Bounds on the addition energy of a 12-site piece of the triangular lattice in the extended Hubbard model

The sites, with one orbital each, lie on a triangular grid:

   1   2
     3       4   5
   6   7   8   9
10  11
  12

The 18 nearest-neighbour bonds are 1–2–3, 4–5, 6–7–8–9, 10–11–12, 1–3, 3–6, 3–7, 4–8, 4–9, 5–9, 6–10, 6–11, 7–11 and 10–12. The Hamiltonian is H = −t Σ hᵢⱼ + U Σ nᵢ↑nᵢ↓ + V Σ (nᵢ − 1)(nⱼ − 1), where hᵢⱼ = Σσ (c†ᵢσ cⱼσ + h.c.) hops along a bond. Here t = 1, U = 8 and V = 3 on the bonds, so energies are in units of t.

E(N) is the lowest energy of this finite lattice model with N electrons and any spin. We bound Δ = E(15) + E(13) − 2E(14).

Bounds are rounded outwards (lower ones down, upper ones up). Differences and percentages come from the printed numbers.

The one-electron levels are −3.3592, −2.5752, −2.0175, −0.8963, −0.0821, 0.5789, 1 (three times), 1.3528, 1.8511 and 2.1475, so 14 free electrons leave an open shell, with two in the three orbitals at 1. The interaction alone is least for occupations such as 211111111111, 112111021121 and 112121021121, with 13, 14 and 15 electrons.

energy | N = 13 | N = 14 | N = 15 | second difference
free electrons | −15.7028 | −14.7028 | −13.7028 | 0.0000
least interaction energy | 8 | 15 | 23 | 1
best determinant found (upper bounds) | 0.811 | 7.709 | 15.263 | 0.656
Lanczos vector (upper bounds) | −0.633 | 6.440 | 14.271 | 0.758

The Lanczos vectors have spins 1/2, 0 and 1/2. To prove Δ > 0, lower bounds on E(13) and E(15) must add up to more than 2×(6.440) = 12.880. For each N we minimize ⟨H⟩ over moments for which ⟨A†B⟩ is a positive semidefinite matrix and ⟨A†(Σnᵢ − N)⟩ = 0, averaging over the four permutations of the sites that preserve H, and verify the dual solution in interval arithmetic. For N = 13 and 15 every multiplet has a member with total Sᶻ = ½, so that is fixed too. Rung 0 draws A and B from 1, cᵢσ, nᵢ, nᵢ↑nᵢ↓, cᵢ↑cᵢ↓ and the spins Sᵢ, and each later rung adds a family, all together with adjoints, spin-rotated images and i ↔ j.

rung | added | most moments | seconds | E(13) ≥ | E(14) ≥ | E(15) ≥ | Δ ≥ | Δ ≤
0 | – | 635 | 0.6 | −9.571 | −1.710 | 7.430 | −15.021 | 17.058
1 | nᵢ↓cᵢ↑ on the 12 sites | 913 | 0.9 | −6.637 | 0.124 | 8.571 | −10.946 | 13.390
2 | c†ᵢσ cⱼσ′ and cᵢσ cⱼσ′ on the 18 bonds | 3309 | 38 | −2.826 | 3.996 | 12.419 | −3.287 | 5.646

No rung decides the sign of Δ, which the trial states put at 0.758. The last brackets on the three energies are 2.193, 2.444 and 1.852 wide, which makes that on Δ 8.933 wide, or 1178% of the trial states' |Δ|.

Rung 1 gives these bounds when it is told less about the sector.

rung 1 with | E(13) ≥ | E(14) ≥ | E(15) ≥ | Δ ≥ | Δ ≤
no condition on Sᶻ | −6.700 | 0.124 | 8.526 | −11.054 | 13.390
only ⟨Σnᵢ⟩ = N | −6.841 | 0.005 | 8.420 | −11.301 | 13.628

These are some of the last rung's uncertified moments, with the symmetry-averaged trial states' in brackets.

moment | N = 13 | N = 14 | N = 15
⟨n₁⟩ | 1.101 (1.159) | 1.202 (1.197) | 1.328 (1.365)
⟨n₃⟩ | 1.036 (0.910) | 1.080 (0.949) | 1.102 (1.128)
⟨n₄⟩ | 1.075 (1.070) | 1.123 (1.184) | 1.164 (1.195)
⟨n₅⟩ | 1.103 (0.998) | 1.240 (1.322) | 1.403 (1.370)
⟨n₆⟩ | 1.086 (1.155) | 1.165 (1.205) | 1.245 (1.196)
⟨n₇⟩ | 1.079 (1.246) | 1.152 (1.191) | 1.217 (1.171)
⟨n₈⟩ | 1.114 (1.011) | 1.230 (1.238) | 1.323 (1.240)
Σ⟨nᵢ↑nᵢ↓⟩ | 1.633 (1.893) | 2.457 (2.724) | 3.334 (3.436)

Around other electron numbers, rung 2 gives:

N | E(N) ≥ | E(N) ≤ | Δ ≥ | trial Δ | Δ ≤
10 | −13.260 | −11.067 | – | – | –
11 | −11.288 | −9.085 | −3.126 | 0.746 | 5.152
12 | −8.036 | −6.357 | −1.400 | 2.996 | 6.354
13 | −2.826 | −0.633 | −2.774 | 1.349 | 5.735
14 | 3.996 | 6.440 | −3.287 | 0.758 | 5.646
15 | 12.419 | 14.271 | −2.381 | 1.753 | 5.457
16 | 22.165 | 23.855 | −2.071 | 1.043 | 4.423
17 | 33.220 | 34.482 | −1.623 | 1.189 | 3.713
18 | 45.176 | 46.298 | – | – | –